Replacing the long-range repulsion in a 12-dot piece of the triangular lattice by a short-range lower bound

The dots, with one orbital each, lie on a triangular grid:

 1   2   3
   4       5   6   7
     8   9      10
  11  12

The 16 nearest-neighbour bonds are 1–2–3, 5–6–7, 8–9, 11–12, 1–4, 2–4, 3–5, 4–8, 5–9, 6–10, 7–10, 8–11, 8–12 and 9–12. The Hamiltonian is H = −t Σ hᵢⱼ + U Σ nᵢ↑nᵢ↓ + Σ Vᵢⱼnᵢnⱼ, where hᵢⱼ = Σσ (c†ᵢσ cⱼσ + h.c.) hops along a bond. Here t = 1 and U = 8, so energies are in units of t. The last sum has each pair of dots once. At r spacings apart, Vᵢⱼ is 4/r rounded to 0.01.

E₀ is the lowest energy of this finite extended Hubbard model with four electrons. How much of the repulsion can a short-range model keep, while staying below it as an operator?

Bounds are rounded outwards (lower ones down, upper ones up), and the uniform repulsion W is rounded down. Errors come from the printed numbers.

Up to one-body terms the repulsion is ½Σᵢⱼ Vᵢⱼnᵢnⱼ, with Vᵢᵢ = U. Some of its rows are:
dot 1: 8.00, 4.00, 2.00, 4.00, 1.51, 1.11, 0.87, 2.00, 1.51, 0.92, 1.51, 1.33
dot 2: 4.00, 8.00, 4.00, 4.00, 2.31, 1.51, 1.11, 2.31, 2.00, 1.15, 1.51, 1.51
dot 3: 2.00, 4.00, 8.00, 2.31, 4.00, 2.31, 1.51, 2.00, 2.31, 1.51, 1.33, 1.51
dot 4: 4.00, 4.00, 2.31, 8.00, 2.00, 1.33, 1.00, 4.00, 2.31, 1.11, 2.31, 2.00
dot 5: 1.51, 2.31, 4.00, 2.00, 8.00, 4.00, 2.00, 2.31, 4.00, 2.31, 1.51, 2.00
dot 6: 1.11, 1.51, 2.31, 1.33, 4.00, 8.00, 4.00, 1.51, 2.31, 4.00, 1.15, 1.51

Put xᵢ = nᵢ − ρᵢ, with ρ = (0.55, 0.31, 0.27, 0.22, 0.29, 0.26, 0.5, 0.25, 0.2, 0.35, 0.42, 0.38) rounded from the density of H's numerical ground state and adjusted so that Σxᵢ = 0; all eigenvalues below are on such neutral vectors. If V − W is positive semidefinite on them, dropping ½x·(V − W)x can only lower the energy. This is Onsager's argument, and it leaves the repulsion W and a one-body potential. The simpler model's ground state, tried in the full H, also gives an upper bound. A uniform on-site W can be as large as V's least eigenvalue, 2.403, whose charge pattern is (0.02, 0.25, −0.31, −0.25, 0.53, −0.29, 0.10, 0.35, −0.46, 0.08, −0.18, 0.16). With W = 2.4, the dropped term's mean in H's numerical ground state is spread over V's eigenvectors as follows.

eigenvalue v | ⟨x²⟩ along it | ½(v − 2.4)⟨x²⟩
2.403 | 0.2744 | 0.0004
2.883 | 0.2839 | 0.069
3.119 | 0.3329 | 0.120
3.422 | 0.3236 | 0.165
3.965 | 0.3951 | 0.309
4.480 | 0.2996 | 0.312
4.657 | 0.2685 | 0.303
5.517 | 0.2232 | 0.348
8.184 | 0.1227 | 0.355
11.226 | 0.0726 | 0.320
13.714 | 0.0483 | 0.273

A small semidefinite program then chooses, for each of three ranges, a W that is positive semidefinite on neutral vectors and makes that mean nearly least, and V − W ⪰ 0 is checked exactly after rounding. The longest-ranged W is not shown. The table has each entry where some W isn't 0.

dot or pair | V | W on-site | W up to one bond
1 | 8.00 | 4.00 | 5.56
2 | 8.00 | 2.59 | 5.26
3 | 8.00 | 3.09 | 5.11
4 | 8.00 | 2.67 | 4.58
5 | 8.00 | 1.40 | 4.27
6 | 8.00 | 3.02 | 5.48
7 | 8.00 | 3.72 | 6.36
8 | 8.00 | 2.26 | 5.04
9 | 8.00 | 1.49 | 4.62
10 | 8.00 | 4.09 | 5.75
11 | 8.00 | 3.50 | 5.45
12 | 8.00 | 3.44 | 6.04
1–2 | 4.00 | 0 | 1.62
1–4 | 4.00 | 0 | 1.24
2–3 | 4.00 | 0 | 1.59
2–4 | 4.00 | 0 | 1.15
3–5 | 4.00 | 0 | 1.18
4–8 | 4.00 | 0 | 1.14
5–6 | 4.00 | 0 | 1.19
5–9 | 4.00 | 0 | 0.91
6–7 | 4.00 | 0 | 2.19
6–10 | 4.00 | 0 | 1.98
7–10 | 4.00 | 0 | 2.25
8–9 | 4.00 | 0 | 1.24
8–11 | 4.00 | 0 | 1.49
8–12 | 4.00 | 0 | 1.75
9–12 | 4.00 | 0 | 1.58
11–12 | 4.00 | 0 | 1.93

Each interacting model's energy is certified by Cholesky factorization in every spin sector, in about 2.4 s. The best determinant found, with Sᶻ = 1, gives 2.160, which is 0.236 above the last row's upper bound. Errors are measured from that bound, as shares of this correlation energy.

W | largest eigenvalue of V − W | dropped term's mean in H's state | Σ⟨nᵢ↑nᵢ↓⟩ in the simpler model | E₀ ≥ | E₀ ≤ | lower bound's error
none (Hartree) | 13.71 | 5.748 | 0.46 | −5.248 | 4.609 | 3039%
uniform on-site | 11.31 | 2.574 | 0.23 | −1.260 | 3.153 | 1349%
on-site | 10.47 | 1.749 | 0.16 | −0.188 | 2.917 | 895%
up to one bond | 4.53 | 0.496 | 0.07 | 1.395 | 1.959 | 224%
up to two bonds | 2.85 | 0.265 | 0.06 | 1.643 | 1.941 | 119%
all of V | 0.00 | 0.000 | 0.05 | 1.923 | 1.924 | –

Cutting V off in the fluctuations x, while keeping the one-body potential, isn't safe. Taking U alone or U and the bonds' Vᵢⱼ as W leaves least eigenvalues of −5.60 and −5.82 in V − W, and gives energies of about 6.230 and 2.109, both above E₀. The uniform model's lowest state is a singlet, while the full model's is a triplet.